Two bosons and an impurity in a one-dimensional trap

Two identical bosons A of mass 1 and an atom B of mass 1 move on a continuous line, each in a harmonic trap with ħ = ω = 1. Pairs repel by gδ(x − x′), with g(AA) = 0.5 and g(AB) = 3. E is the third level of even parity of the internal motion, without the centre of mass's ½.

Bounds are rounded outwards (lower ones down, upper ones up). Gaps come from the printed numbers.

In mass-scaled coordinates this is a plane oscillator, where a pair of reduced mass μ makes a δ line of strength γ = g√μ: 0.5√(1/2) = 0.35355 for AA and 3√(1/2) = 2.1213 for AB. Each ordering fills a wedge of angle φ, with cos²φ = (1/2) × (1/2)/1² = 1/4 (60.00°) for AAB and cos²φ = (1/2) × (1/2)/1² = 1/4 (60.00°) for ABA. Free levels are 1, 3, 3, 5, 5, 5, 7, 7, …, and hard cores on all three pairs give 3 + 180°/60.00° in AAB, so 3 ≤ E ≤ 6.

In the free states with (2, 0) and (0, 2) quanta along and across AA, √π V = 0.35355 × [[1, 0], [0, 1/2]] + 2 × 2.1213 × [[11/32, 9/32], [9/32, 19/32]] ≈ [[1.812, 1.193], [1.193, 2.696]], with eigenvalues 0.982 and 3.526, so first order estimates 3 + 3.526/√π = 4.989.

Weinstein weakens each line by letting it act on only n Hermite modes. With G their free resolvent, each negative eigenvalue of 1/γ + G(ε) is a level lifted above ε. Take ε = 3.78 and the mode exp(−x²/2), which leaves 3.28 for the motion across. On one line G = Γ(−1.39)/2Γ(−0.89) = −0.1398. Between lines √π G = Σⱼ C(2j, j) 4⁻ʲ cos²ʲφ/(2j + 1 − ε):
AA and AB: −1/2.78 − (1/8)/0.78 + (3/128)/1.22 + (5/1024)/3.22 + 0.00107/5.22 + …, so the whole series gives G = −0.2815
AB and the other AB: −1/2.78 − (1/8)/0.78 + (3/128)/1.22 + (5/1024)/3.22 + 0.00107/5.22 + …, so G = −0.2815.
On AA and the normalized sum of the AB modes (whose coupling to AA gains √2), 1/γ + G = [[2.8284 − 0.1398, −0.3981], [−0.3981, 0.4714 − 0.1398 − 0.2815]], with eigenvalues −0.0087 and 2.75. Of three free levels under 3.78, two can stay, so E ≥ 3.78. At 3.83, [[2.723, −0.385], [−0.385, 0.094]] lifts zero of three, too few.

Rayleigh–Ritz with polynomials in each wedge's polar coordinates gives upper bounds. Gaps are relative to the shift from 3, about 1.14.
n | trial functions | lower | upper | gap | time
1 | hard cores | 3.78 | 6.00 | 195% | 70 ms
2 | 15 | 3.99 | 4.31 | 28% | 80 ms
4 | 45 | 4.129 | 4.143 | 1.2% | 90 ms
8 | 91 | 4.1396 | 4.1425 | 0.25% | 0.11 s
16 | 191 | 4.14168 | 4.14248 | 0.070% | 0.21 s
32 | 305 | 4.14222 | 4.14248 | 0.023% | 0.51 s
So 4.14222 ≤ E ≤ 4.14248. Eight modes give 3.978 without AA (whose trial ⟨V⟩ is 0.144) and 3.174 without AB (whose trial ⟨V⟩ is 0.468).

The same methods enclose the other low levels of this symmetry.
level | free | bounds (lower at n = 8) | all cores hard
lowest | 1 | [2.2727, 2.2739] | 1 + 180°/60.00° ≈ 4.000 in AAB
second | 3 | [3.442695, 3.442763] | 1 + 180°/60.00° ≈ 4.000 in ABA
fourth | 5 | [5.309992, 5.310033] | 3 + 180°/60.00° ≈ 6.000 in ABA
fifth | 5 | [5.43944, 5.43959] | 1 + 360°/60.00° ≈ 7.000 in AAB
sixth | 5 | [6.0431, 6.0482] | 5 + 180°/60.00° ≈ 8.000 in AAB

Scaling all couplings:
g(AA), g(AB) | lower at n = 16 | upper
0.05, 0.3 | 3.1872008 | 3.1872066
0.25, 1.5 | 3.73849 | 3.73880
1, 6 | 4.5591 | 4.5603
5, 30 | 5.41380 | 5.41414